What an optimal T2′ certificate looks like

Example 1: diphosphene with its P1–P2 bond stretched to 2.35 Å, in 6-31G

Diphosphene (H₂P₂, SMILES P=P, with its heavy atoms numbered from the left), with its P1–P2 bond stretched from 2.02 to 2.35 Å. Its nuclei are fixed at these points, in Å:
P1 0.125 −1.168 0
P2 −0.125 1.168 0
H3 −1.253 −1.434 0
H4 1.253 1.434 0
We keep 12 electrons in 20 localized RHF/6-31G orbitals, and freeze 20 core electrons. Filled in Hartree–Fock: 1 = sp(P1), 2 = σ(P1–P2), 3 = πz(P1–P2), 4 = σ(P1–H3), 5 = sp(P2), 6 = σ(P2–H4). Empty: 7 = σ*(P1–P2), 8 = πz*(P1–P2), 9 = σ*(P1–H3), 10 = σ*(P2–H4). Outer (empty, and beyond the valence shells): 11–14 = s, px, py, pz on P1; 15–18 = s, px, py, pz on P2; 19 = s on H3; 20 = s on H4.

H is the Hamiltonian in these orbitals, defined by its integrals rounded to doubles, and E₀ is its lowest singlet energy, in this finite basis and not the continuum. Energies are in millihartree, measured from the Hartree–Fock energy, rounded to −682.46566 hartree. Hartree–Fock means the solution that our iterations reach, which need not be the lowest. Bounds are proved, rounding errors included, and other numbers are only computed. The bounds are rounded outwards, and the windows between them come from the printed numbers. A solve can stop short of its optimum, usually by under 0.1 millihartree, so two solves of the same program can differ slightly.

A lower bound L comes from a semidefinite program that writes H − L as a sum of squares, plus terms that vanish at this electron number and spin. The P, Q and G conditions supply the squares O†O in which O is a sum of terms a_p a_q (P), of terms a†_p a†_q (Q), or of terms a†_p a_q and a constant (G). The T2′ condition supplies (C + u)†(C + u) + (C + v)(C + v)†, whose three-body parts cancel. Here C is a sum of cubic terms a†_p a_q a_r, and u and v are sums of single annihilators. We use the doublet part of T2′, in which C has spin ½ and is a sum of terms E_pq a_r, where E_pq = a†_p↑ a_q↑ + a†_p↓ a_q↓. The dual program minimizes the energy over one- and two-electron density matrices that give the vanishing terms a zero mean and no allowed square a negative one. No real state need have these relaxed density matrices. A square's mean is a quadratic form in its coefficients, so each condition says that this form's matrix has no negative eigenvalue. To write it, we normal-order the terms with respect to Hartree–Fock, and count distinct products of spin-orbital operators as orthonormal.

An upper bound comes from a trial state, for which we try two or more choices of orbitals and starting point, suggested by a rough solve with T2′, and keep the most promising. Apart from the bound, we compute the state's second-order perturbation correction, from a random sample of its terms if there are too many to sum. After the rough solve, each solve starts near the trial state's density matrices or from an earlier solution, so a relaxed value that hardly affects the lower bound can stay too close to the trial state's.

A selected-CI trial state of about 500,000 determinants in localized orbitals gives E₀ ≤ −173.7, and second-order perturbation theory would lower its energy by 0.32. P, Q and G give E₀ ≥ −221.5, so the window between the bounds is 47.8 wide. Adding T2′ gives E₀ ≥ −176.1, a window of 2.4.

Where the energy is. The pair energy of two occupied orbitals is the mean of the terms of H that move an electron from each into the empty orbitals.
pair (a selection) | in the trial state | relaxed, with P, Q and G | relaxed, with T2′ too
1,1: sp(P1), sp(P1) | −9.3 | −14.8 | −9.5
1,3: sp(P1), πz(P1–P2) | −5.6 | −7.9 | −5.8
2,2: σ(P1–P2), σ(P1–P2) | −12.2 | −14.6 | −12.5
2,3: σ(P1–P2), πz(P1–P2) | −21.8 | −26.5 | −22.2
2,5: σ(P1–P2), sp(P2) | −4.3 | −6.3 | −4.5
3,3: πz(P1–P2), πz(P1–P2) | −32.1 | −34.1 | −31.9
4,4: σ(P1–H3), σ(P1–H3) | −17.3 | −20.6 | −17.5

Where the slack is. The certificate isn't unique, since a conserved quantity such as N̂ times an annihilator can be moved between C and u and v. We move all of those out of C, which makes its coefficients traceless. A block's weight is the sum of its squared coefficients, its rank counts its orthogonal squares that weigh over 1 millihartree, and its slack is the mean of its squares in the trial state. The slacks add up to the window, apart from rounding. A spin multiplet of squares counts once in the rank, and in full in the weight. With T2′, the ranks can depend on how many squares our solver starts with, and need not be what the optimum requires. With P, Q and G alone:
block | rank | weight | slack
singlet P | 103 | 7900 | 5.11
triplet P | 72 | 10000 | 3.72
singlet Q | 18 | 1300 | 4.95
triplet Q | 1 | 72 | 0.27
singlet G | 90 | 12000 | 24.01
triplet G | 54 | 7600 | 9.63
With T2′:
block | rank | weight | slack
singlet P | 47 | 2900 | 0.03
triplet P | 29 | 1200 | 0.00
singlet Q | 4 | 370 | 0.08
triplet Q | 0 | under 1 | 0.00
singlet G | 13 | 1200 | 0.30
triplet G | 8 | 160 | 0.00
T2′ | 23 | 18000 | 1.90

Dressed annihilators. The Hartree–Fock state is annihilated by a_s if s is empty and by a†_s if s is filled. So call a_s the leading term of s, in u if s is empty and in v if it is filled. Let Z be the Gram matrix of the T2′ squares' coefficients, shared equally between the two spins, and let W be its block on the leading terms. Column s of Z W⁻¹ defines a square τ_s with the coefficient 1 on the leading term of s and 0 on the other leading terms. With no repulsion, W could be f − μ on the empty orbitals and μ − f on the filled ones, for the Fock matrix f and a Fermi level μ. The table compares them, for the valence orbitals and one outer orbital of each type. It then gives, in thousandths, the trial state's mean of the leading term's square alone (n_s or 1 − n_s, for one spin), its mean of τ_s, and the mean of τ_s at the relaxed density matrices of P, Q and G, where a negative value is a violation. We start the solver with each W_ss near |f_ss − μ|. We stop it once the bound has settled, so a W_ss that hardly affects the bound can still be well off its optimal value.
orbital (a selection) | f_ss | W_ss | leading term alone | τ_s | τ_s, relaxed
1 sp(P1) | −579 | 214 | 15.8 | 0.71 | −8.0
2 σ(P1–P2) | −542 | 216 | 32.2 | 0.89 | −9.8
3 πz(P1–P2) | −326 | 70 | 115.8 | 1.73 | −22.1
4 σ(P1–H3) | −643 | 298 | 16.5 | 0.23 | −6.4
5 sp(P2) | −579 | 214 | 15.8 | 0.71 | −8.0
6 σ(P2–H4) | −643 | 298 | 16.5 | 0.23 | −6.4
7 σ*(P1–P2) | 131 | 144 | 37.5 | 0.92 | −17.3
8 πz*(P1–P2) | −24 | 20 | 114.8 | 2.95 | −23.7
9 σ*(P1–H3) | 361 | 341 | 17.0 | 0.19 | −8.7
10 σ*(P2–H4) | 361 | 341 | 17.0 | 0.19 | −8.7
11 outer s(P1) | 472 | 458 | 3.6 | 0.06 | −0.8
12 outer px(P1) | 439 | 442 | 3.1 | 0.06 | −1.0
19 outer s(H3) | 973 | 896 | 1.3 | 0.03 | 0.0

Off the diagonal:
orbitals (a selection) | f_st | W_st
5,6 (occupied) | −150 | 132
2,5 (occupied) | −132 | 105
2,4 (occupied) | −79 | 65
4,6 (occupied) | 16 | −15
9,19 (empty) | 323 | 269
9,12 (empty) | 114 | 85
7,13 (empty) | −86 | −59
16,20 (empty) | −78 | −70

Double excitations. If the state has the amplitude t on the excitation i↑ j↓ → a↑ b↓, then to first order τ_a needs the term −t E_bj a_i and τ_i the term t E_jb a_a, in order to vanish on it. First-order perturbation theory with the diagonal of f gives t = −(ai|bj)/Δ, where Δ = f_aa + f_bb − f_ii − f_jj. The trial state's counterpart is ⟨a†_a↑ a†_b↓ a_j↓ a_i↑⟩.
i,j → a,b (a selection) | (ai|bj) | Δ | first-order t | trial state | coefficient in τ_a | in τ_i
1,1 → 7,7: sp(P1), sp(P1) → σ*(P1–P2), σ*(P1–P2) | 41 | 1420 | −0.029 | −0.037 | 0.043 | −0.058
1,1 → 8,8: sp(P1), sp(P1) → πz*(P1–P2), πz*(P1–P2) | 43 | 1110 | −0.039 | −0.035 | 0.037 | −0.079
1,1 → 9,9: sp(P1), sp(P1) → σ*(P1–H3), σ*(P1–H3) | 45 | 1880 | −0.024 | −0.034 | 0.035 | −0.045
1,1 → 11,12: sp(P1), sp(P1) → outer s(P1), outer px(P1) | 24 | 2069 | −0.012 | −0.016 | 0.017 | −0.009
1,4 → 9,9: sp(P1), σ(P1–H3) → σ*(P1–H3), σ*(P1–H3) | −16 | 1944 | 0.008 | 0.027 | −0.027 | 0.031
2,1 → 7,11: σ(P1–P2), sp(P1) → σ*(P1–P2), outer s(P1) | −25 | 1724 | 0.015 | 0.015 | −0.015 | 0.016
2,2 → 7,7: σ(P1–P2), σ(P1–P2) → σ*(P1–P2), σ*(P1–P2) | 99 | 1346 | −0.074 | −0.106 | 0.101 | −0.113
2,3 → 7,8: σ(P1–P2), πz(P1–P2) → σ*(P1–P2), πz*(P1–P2) | 82 | 975 | −0.084 | −0.082 | 0.102 | −0.125
2,5 → 7,7: σ(P1–P2), sp(P2) → σ*(P1–P2), σ*(P1–P2) | −8 | 1383 | 0.006 | 0.026 | −0.028 | 0.033
2,6 → 7,10: σ(P1–P2), σ(P2–H4) → σ*(P1–P2), σ*(P2–H4) | −23 | 1677 | 0.014 | 0.015 | −0.014 | 0.017
3,2 → 7,8: πz(P1–P2), σ(P1–P2) → σ*(P1–P2), πz*(P1–P2) | 12 | 975 | −0.012 | −0.044 | 0.021 | −0.037
3,3 → 8,8: πz(P1–P2), πz(P1–P2) → πz*(P1–P2), πz*(P1–P2) | 109 | 604 | −0.180 | −0.282 | 0.313 | −0.253
3,5 → 8,16: πz(P1–P2), sp(P2) → πz*(P1–P2), outer px(P2) | −16 | 1320 | 0.012 | 0.012 | −0.011 | 0.013
3,6 → 8,10: πz(P1–P2), σ(P2–H4) → πz*(P1–P2), σ*(P2–H4) | −23 | 1306 | 0.018 | 0.017 | −0.019 | 0.017
4,4 → 9,9: σ(P1–H3), σ(P1–H3) → σ*(P1–H3), σ*(P1–H3) | 135 | 2008 | −0.067 | −0.099 | 0.084 | −0.094
5,3 → 7,8: sp(P2), πz(P1–P2) → σ*(P1–P2), πz*(P1–P2) | −13 | 1012 | 0.013 | 0.021 | −0.050 | 0.047
5,3 → 15,18: sp(P2), πz(P1–P2) → outer s(P2), outer pz(P2) | 23 | 1850 | −0.012 | −0.014 | 0.016 | −0.006
5,5 → 15,15: sp(P2), sp(P2) → outer s(P2), outer s(P2) | 37 | 2102 | −0.018 | −0.022 | 0.022 | −0.014
5,5 → 16,16: sp(P2), sp(P2) → outer px(P2), outer px(P2) | 27 | 2036 | −0.013 | −0.017 | 0.015 | −0.008
5,5 → 17,17: sp(P2), sp(P2) → outer py(P2), outer py(P2) | 22 | 2094 | −0.011 | −0.012 | 0.013 | −0.008
6,2 → 7,10: σ(P2–H4), σ(P1–P2) → σ*(P1–P2), σ*(P2–H4) | −10 | 1677 | 0.006 | 0.013 | −0.010 | 0.011
6,3 → 8,10: σ(P2–H4), πz(P1–P2) → πz*(P1–P2), σ*(P2–H4) | −9 | 1306 | 0.007 | 0.017 | −0.019 | 0.015
6,5 → 10,15: σ(P2–H4), sp(P2) → σ*(P2–H4), outer s(P2) | −21 | 2055 | 0.010 | 0.012 | −0.011 | 0.012
6,6 → 20,20: σ(P2–H4), σ(P2–H4) → outer s(H4), outer s(H4) | 73 | 3232 | −0.023 | −0.024 | 0.025 | −0.014

Other terms. These are the largest coefficients of E_pq a_r in some of the τ_s. Before each we give the integral (sr|pq), to which its product with a†_s contributes.

τ_2, led by σ(P1–P2):
p,q,r | (sr|pq) | coefficient
1,1,7: sp(P1), sp(P1), σ*(P1–P2) | 100 | −0.17
5,5,7: sp(P2), sp(P2), σ*(P1–P2) | −100 | 0.17
8,3,7: πz*(P1–P2), πz(P1–P2), σ*(P1–P2) | 82 | −0.15
17,17,7: outer py(P2), outer py(P2), σ*(P1–P2) | −66 | 0.14
13,13,7: outer py(P1), outer py(P1), σ*(P1–P2) | 66 | −0.14
3,8,7: πz(P1–P2), πz*(P1–P2), σ*(P1–P2) | 82 | −0.12
10,10,7: σ*(P2–H4), σ*(P2–H4), σ*(P1–P2) | −75 | 0.12
9,9,7: σ*(P1–H3), σ*(P1–H3), σ*(P1–P2) | 75 | −0.12

τ_9, led by σ*(P1–H3):
p,q,r | (sr|pq) | coefficient
4,4,9: σ(P1–H3), σ(P1–H3), σ*(P1–H3) | 517 | 0.11
4,4,4: σ(P1–H3), σ(P1–H3), σ(P1–H3) | −74 | −0.11
1,1,1: sp(P1), sp(P1), sp(P1) | −25 | −0.11
4,4,1: σ(P1–H3), σ(P1–H3), sp(P1) | 61 | 0.11
19,19,1: outer s(H3), outer s(H3), sp(P1) | 47 | 0.10
9,9,4: σ*(P1–H3), σ*(P1–H3), σ(P1–H3) | −70 | −0.09
19,19,9: outer s(H3), outer s(H3), σ*(P1–H3) | 453 | 0.09
19,19,4: outer s(H3), outer s(H3), σ(P1–H3) | −146 | −0.09

How the squares rebuild H. The term a†_s↑ a†_p↓ a_q↓ a_r↑ has the coefficient (sr|pq) in H. The T2′ squares supply it through products of a cubic term with a single operator from u or v, which can carry any of the four indices, and through products of two cubic terms. Up to rounding, the parts in each row add up to the integral.
integral (a selection) | value | single s | single r | single p | single q | two cubic terms | P | Q and G
(1,3|1,3) | 34 | 10 | −1 | 10 | −1 | −2 | 0 | 19
(2,3|2,3) | 27 | 6 | 0 | 6 | 0 | 4 | 0 | 10
(2,5|7,5) | −31 | 0 | −10 | −4 | −10 | −1 | 0 | −6
(3,5|8,5) | −37 | 0 | −13 | −1 | −15 | −2 | 0 | −6
(3,5|15,18) | 33 | 12 | 9 | 7 | −2 | 7 | 0 | 0
(3,8|3,8) | 109 | 20 | 7 | 20 | 7 | 32 | 1 | 20
(6,10|6,10) | 135 | 24 | 32 | 24 | 32 | −3 | 9 | 17
(6,10|20,10) | −64 | −25 | −7 | −10 | −5 | 4 | −24 | 2
(6,20|10,20) | −76 | −9 | −31 | 0 | −29 | 3 | −10 | 0
(9,19|9,19) | 90 | 0 | 20 | 0 | 20 | −3 | 53 | 0
(15,18|15,18) | 57 | −2 | 4 | −2 | 4 | 13 | 41 | 0

Example 2: diphosphene with its P2–H4 bond stretched to 1.95 Å, in cc-pVDZ

The definitions and methods carry over from above, with every symbol now referring to this example.

Diphosphene (H₂P₂, SMILES P=P, with its heavy atoms numbered from the left), with its P2–H4 bond stretched from 1.40 to 1.95 Å. Its nuclei are fixed at these points, in Å:
P1 0.103 −1.004 0
P2 −0.137 0.997 0
H3 −1.271 −1.287 0
H4 1.773 1.391 0
We keep 12 electrons in 36 delocalized RHF/cc-pVDZ orbitals, and freeze 20 core electrons. They are named by their main parts. Filled in Hartree–Fock: 1 = sp(P1) + σ(P1–P2) + σ(P1–H3) + sp(P2), 2 = sp(P1) + σ(P1–H3) − sp(P2) − σ(P2–H4), 3 = sp(P1) + σ(P1–P2) − σ(P1–H3) − sp(P2), 4 = sp(P1) − σ(P1–P2) + σ(P2–H4), 5 = πz(P1–P2), 6 = sp(P1) − σ(P1–P2) − σ(P1–H3) + sp(P2) − σ(P2–H4). Empty: 7 = πz*(P1–P2), 8 = σ*(P2–H4), 9 = σ*(P1–P2), 10 = σ*(P1–H3). Outer (empty, and beyond the valence shells): 11–19 = s, px, py, pz, dxy, dyz, dz², dxz, dx²−y² on P1; 20–28 = s, px, py, pz, dxy, dyz, dz², dxz, dx²−y² on P2; 29–32 = s, px, py, pz on H3; 33–36 = s, px, py, pz on H4.

Energies are in millihartree, measured from the Hartree–Fock energy, rounded to −682.55686 hartree.

A selected-CI trial state of about 500,000 determinants in localized orbitals gives E₀ ≤ −286.1, and second-order perturbation theory would lower its energy by 7.8. P, Q and G give E₀ ≥ −383.8, so the window between the bounds is 97.7 wide. Adding T2′ gives E₀ ≥ −299.9, a window of 13.8.

Where the energy is.
pair (a selection) | in the trial state | relaxed, with P, Q and G | relaxed, with T2′ too
2,3 | −13.4 | −17.5 | −14.2
2,5 | −12.2 | −18.0 | −13.3
3,5 | −13.7 | −17.9 | −14.9
3,6 | −14.6 | −19.1 | −15.8
4,4 | −14.6 | −18.1 | −15.3
4,5 | −15.5 | −19.6 | −16.7
4,6 | −22.8 | −27.4 | −24.3
5,5 | −23.7 | −29.3 | −24.4
6,6 | −13.9 | −17.4 | −15.0

Where the slack is. With P, Q and G alone:
block | rank | weight | slack
singlet P | 470 | 36000 | 17.19
triplet P | 376 | 72000 | 12.18
singlet Q | 12 | 610 | 3.91
triplet Q | 0 | under 1 | 0.00
singlet G | 178 | 38000 | 47.55
triplet G | 108 | 18000 | 16.81
With T2′:
block | rank | weight | slack
singlet P | 182 | 14000 | 0.34
triplet P | 114 | 12000 | 0.03
singlet Q | 1 | 42 | 0.04
triplet Q | 0 | under 1 | 0.00
singlet G | 21 | 3400 | 1.80
triplet G | 2 | 11 | 0.00
T2′ | 43 | 54000 | 11.57

Dressed annihilators. Here W is nearly singular, so in forming the τ_s we don't count the leading term of 7.
orbital (a selection) | f_ss | W_ss | leading term alone | τ_s | τ_s, relaxed
1 | −912 | 532 | 14.2 | 0.86 | −16.8
2 | −690 | 351 | 22.8 | 1.28 | −19.3
3 | −496 | 191 | 28.2 | 1.82 | −16.9
4 | −435 | 152 | 42.5 | 2.17 | −17.3
5 | −363 | 107 | 67.7 | 2.72 | −23.6
6 | −361 | 86 | 47.0 | 2.98 | 13.1
7 | 32 | 17 | 63.2 | – | –
8 | 151 | 110 | 50.1 | 2.07 | −12.0
9 | 280 | 221 | 21.9 | 1.15 | −10.7
10 | 389 | 308 | 14.7 | 0.78 | −6.4
11 | 757 | 679 | 2.2 | 0.18 | −0.6
12 | 659 | 596 | 2.1 | 0.21 | −0.4
15 | 843 | 729 | 5.1 | 0.43 | −3.7
29 | 546 | 453 | 1.4 | 0.17 | 0.3
30 | 2061 | 1765 | 1.1 | 0.08 | −0.2

Off the diagonal:
orbitals (a selection) | f_st | W_st
19,30 (empty) | −309 | −292
18,32 (empty) | 278 | 245
10,29 (empty) | 239 | 184
15,31 (empty) | 238 | 213

Double excitations.
i,j → a,b (a selection) | (ai|bj) | Δ | first-order t | trial state | coefficient in τ_a | in τ_i
2,2 → 7,7 | 41 | 1444 | −0.028 | −0.029 | – | −0.041
2,2 → 10,10 | 45 | 2158 | −0.021 | −0.025 | 0.023 | −0.025
2,4 → 8,8 | −24 | 1427 | 0.017 | 0.023 | −0.017 | 0.022
3,3 → 9,9 | 38 | 1552 | −0.024 | −0.029 | 0.032 | −0.035
3,3 → 10,10 | 60 | 1770 | −0.034 | −0.048 | 0.048 | −0.046
3,6 → 10,10 | 28 | 1635 | −0.017 | −0.024 | 0.025 | −0.022
4,4 → 8,8 | 76 | 1172 | −0.065 | −0.097 | 0.090 | −0.101
4,4 → 9,9 | 34 | 1430 | −0.024 | −0.029 | 0.033 | −0.031
4,5 → 9,7 | −38 | 1110 | 0.034 | 0.033 | −0.043 | 0.041
4,6 → 8,8 | −54 | 1098 | 0.049 | 0.085 | −0.082 | 0.076
4,6 → 9,9 | 23 | 1356 | −0.017 | −0.025 | 0.028 | −0.027
5,4 → 7,8 | −22 | 981 | 0.022 | 0.024 | – | 0.027
5,5 → 7,7 | 94 | 790 | −0.119 | −0.185 | – | −0.192
5,6 → 7,9 | −32 | 1036 | 0.031 | 0.031 | – | 0.033
6,6 → 7,7 | 18 | 786 | −0.023 | −0.032 | – | −0.060
6,6 → 8,8 | 57 | 1024 | −0.056 | −0.096 | 0.104 | −0.100
6,6 → 9,9 | 33 | 1282 | −0.026 | −0.035 | 0.041 | −0.039

Other terms.

τ_3:
p,q,r | (sr|pq) | coefficient
32,32,2 | −140 | 0.15
31,31,2 | −139 | 0.14
30,30,2 | −141 | 0.13
31,31,10 | 129 | −0.12
30,30,10 | 125 | −0.12
32,32,10 | 128 | −0.11
31,31,3 | 365 | −0.10
31,31,1 | −83 | 0.10

τ_5:
p,q,r | (sr|pq) | coefficient
18,18,7 | 98 | −0.20
23,23,7 | −78 | 0.20
27,27,7 | −97 | 0.20
14,14,7 | 77 | −0.20
26,26,7 | −101 | 0.20
5,7,7 | 94 | −0.19
17,17,7 | 100 | −0.19
23,7,23 | −30 | 0.16

τ_6:
p,q,r | (sr|pq) | coefficient
35,35,8 | 136 | −0.25
36,36,8 | 136 | −0.25
35,35,4 | −131 | 0.25
36,36,4 | −133 | 0.23
34,34,4 | −133 | 0.21
34,34,8 | 131 | −0.20
36,8,36 | 42 | −0.20
35,8,35 | 41 | −0.19

τ_9:
p,q,r | (sr|pq) | coefficient
31,31,6 | −48 | −0.06
22,22,6 | 44 | 0.05
32,32,6 | −47 | −0.05
30,30,6 | −50 | −0.05
13,13,6 | −39 | −0.05
3,6,6 | −34 | −0.05
28,28,6 | 51 | 0.05
13,13,4 | −47 | −0.05

How the squares rebuild H.
integral (a selection) | value | single s | single r | single p | single q | two cubic terms | P | Q and G
(1,2|1,2) | 88 | 19 | 4 | 19 | 4 | 18 | 1 | 23
(1,2|5,7) | 72 | 21 | 1 | 13 | 2 | 23 | 0 | 10
(1,3|10,19) | −37 | −16 | −3 | 0 | −8 | −7 | 0 | −3
(1,5|20,23) | 38 | 17 | 5 | 3 | 3 | 7 | 0 | 4
(2,3|2,3) | 64 | 16 | 6 | 16 | 6 | 10 | 1 | 10
(3,6|5,7) | 59 | 11 | 1 | 12 | 2 | 24 | 0 | 9
(4,8|4,8) | 76 | 17 | 11 | 17 | 11 | 8 | 7 | 5
(4,8|33,8) | −50 | −18 | −2 | −12 | 1 | −8 | −11 | 0
(4,36|8,36) | −49 | −2 | −22 | 0 | −22 | 1 | −3 | 0
(5,7|5,7) | 94 | 22 | 4 | 22 | 4 | 26 | 4 | 12
(10,30|10,30) | 69 | 0 | 19 | 0 | 19 | −4 | 37 | 0
(11,14|11,14) | 67 | 5 | 2 | 5 | 2 | 10 | 38 | 5